Ground state of a quantum graph with two independent loops and seven Dirichlet ends

The wires are AB, AC, AD, CE, DG, EF, EH, FG, GI, HI, BO, BO, CO, DO, FO, HO, IO of length 1. On each, the Hamiltonian is −d²/dx². At an end marked O, ψ = 0. At the vertices A to I, ψ is continuous and its outgoing slopes add up to zero. Bound the lowest level λ₁.

Bounds are rounded outwards (lower ones down, upper ones up), and the tabulated energies are rounded up. Gaps come from the printed bounds.

The total length is 17, and every point has two routes to O that share no wire, so rearrangement onto an interval gives λ₁ ≥ π²/289 ≥ 0.0341.

The torsion function w solves −w″ = 1. Its vertex values, named after the vertices, obey Σ(own − neighbour's)/ℓ = Σℓ/2, summed over a vertex's wires, of lengths ℓ:

6A − 2B − 2C − 2D = 3
−2A + 6B = 3
−2A + 6C − 2E = 3
−2A + 6D − 2G = 3
−2C + 6E − 2F − 2H = 3
−2E + 6F − 2G = 3
−2D − 2F + 6G − 2I = 3
−2E + 6H − 2I = 3
−2G − 2H + 6I = 3

So (A, B, C, D, E, F, G, H, I) = (24, 13, 22, 22, 27, 23, 27, 21, 21)/10.

wire | ℓ | w, with x from the first end | maximum | ∫w | ∫w²
AB | 1 | 12/5 − 3x/5 − x²/2 | 12/5 at A | 29/15 | 3.84000
AC | 1 | 12/5 + 3x/10 − x²/2 | 2.445 at x = 3/10 | 2.38333 | 5.68500
AD | 1 | 12/5 + 3x/10 − x²/2 | 2.445 at x = 3/10 | 2.38333 | 5.68500
CE | 1 | 11/5 + x − x²/2 | 27/10 at E | 38/15 | 6.44000
DG | 1 | 11/5 + x − x²/2 | 27/10 at G | 38/15 | 6.44000
EF | 1 | 27/10 + x/10 − x²/2 | 2.705 at x = 1/10 | 31/12 | 6.68833
EH | 1 | 27/10 − x/10 − x²/2 | 27/10 at E | 2.48333 | 6.19833
FG | 1 | 23/10 + 9x/10 − x²/2 | 2.705 at x = 9/10 | 31/12 | 6.68833
GI | 1 | 27/10 − x/10 − x²/2 | 27/10 at G | 2.48333 | 6.19833
HI | 1 | 21/10 + x/2 − x²/2 | 89/40 at x = 1/2 | 2.18333 | 4.76833
BO | 1 | 13/10 − 4x/5 − x²/2 | 13/10 at B | 11/15 | 0.68000
BO | 1 | 13/10 − 4x/5 − x²/2 | 13/10 at B | 11/15 | 0.68000
CO | 1 | 11/5 − 17x/10 − x²/2 | 11/5 at C | 1.18333 | 1.80500
DO | 1 | 11/5 − 17x/10 − x²/2 | 11/5 at D | 1.18333 | 1.80500
FO | 1 | 23/10 − 9x/5 − x²/2 | 23/10 at F | 37/30 | 1.96333
HO | 1 | 21/10 − 8x/5 − x²/2 | 21/10 at H | 17/15 | 1.65333
IO | 1 | 21/10 − 8x/5 − x²/2 | 21/10 at I | 17/15 | 1.65333

For a positive function, the least value of −w″/w is a lower bound (Barta), so λ₁ ≥ 1/max w ≥ 0.3696. As a trial state, w gives λ₁ ≤ ∫w/∫w² ≈ 31.417/68.872, at most 0.4562.

Grounding one more vertex (ψ = 0 there) gives a lowest level of at most λ₂. The new torsion function peaks at 2.205 for A, 2.578 for B, 2.286 for C, 2.286 for D, 2.014 for E, 2.042 for F, 2.014 for G, 2.178 for H and 2.178 for I. With E grounded it has A = 501/274, B = 152/137, C = 152/137, D = 242/137, F = 317/274, G = 270/137, H = 273/274, I = 204/137 and peaks on DG, so Barta gives λ₂ ≥ 0.496.

With more digits, the energy of w is 31.4167/68.8717 ≈ 0.45616, and its variance is 17/68.8717 − 0.45616² ≈ 0.03875. Temple's bound is 0.45616 − 0.03875/(0.496 − 0.45616), which leaves nothing. Each further step solves −v″ = w and replaces w by v. The table gives its energy and variance, and Temple's bound both with λ₂ ≥ 0.496 and with λ₂ ≥ 1.05, which an exact count of levels proves.

step | upper | variance | lower, with 0.496 | with 1.05 | smaller gap/upper | time so far
1 | 0.4562 | 0.03875 | no bound | 0.3909 | 14% | <1 ms
2 | 0.449178 | 0.0004621 | 0.43930 | 0.44840 | 0.17% | 2 ms
3 | 0.4488197 | 3.95×10⁻⁵ | 0.447982 | 0.448753 | 0.015% | 4 ms
4 | 0.44877454 | 5.704×10⁻⁶ | 0.4486537 | 0.4487650 | 0.0021% | 7 ms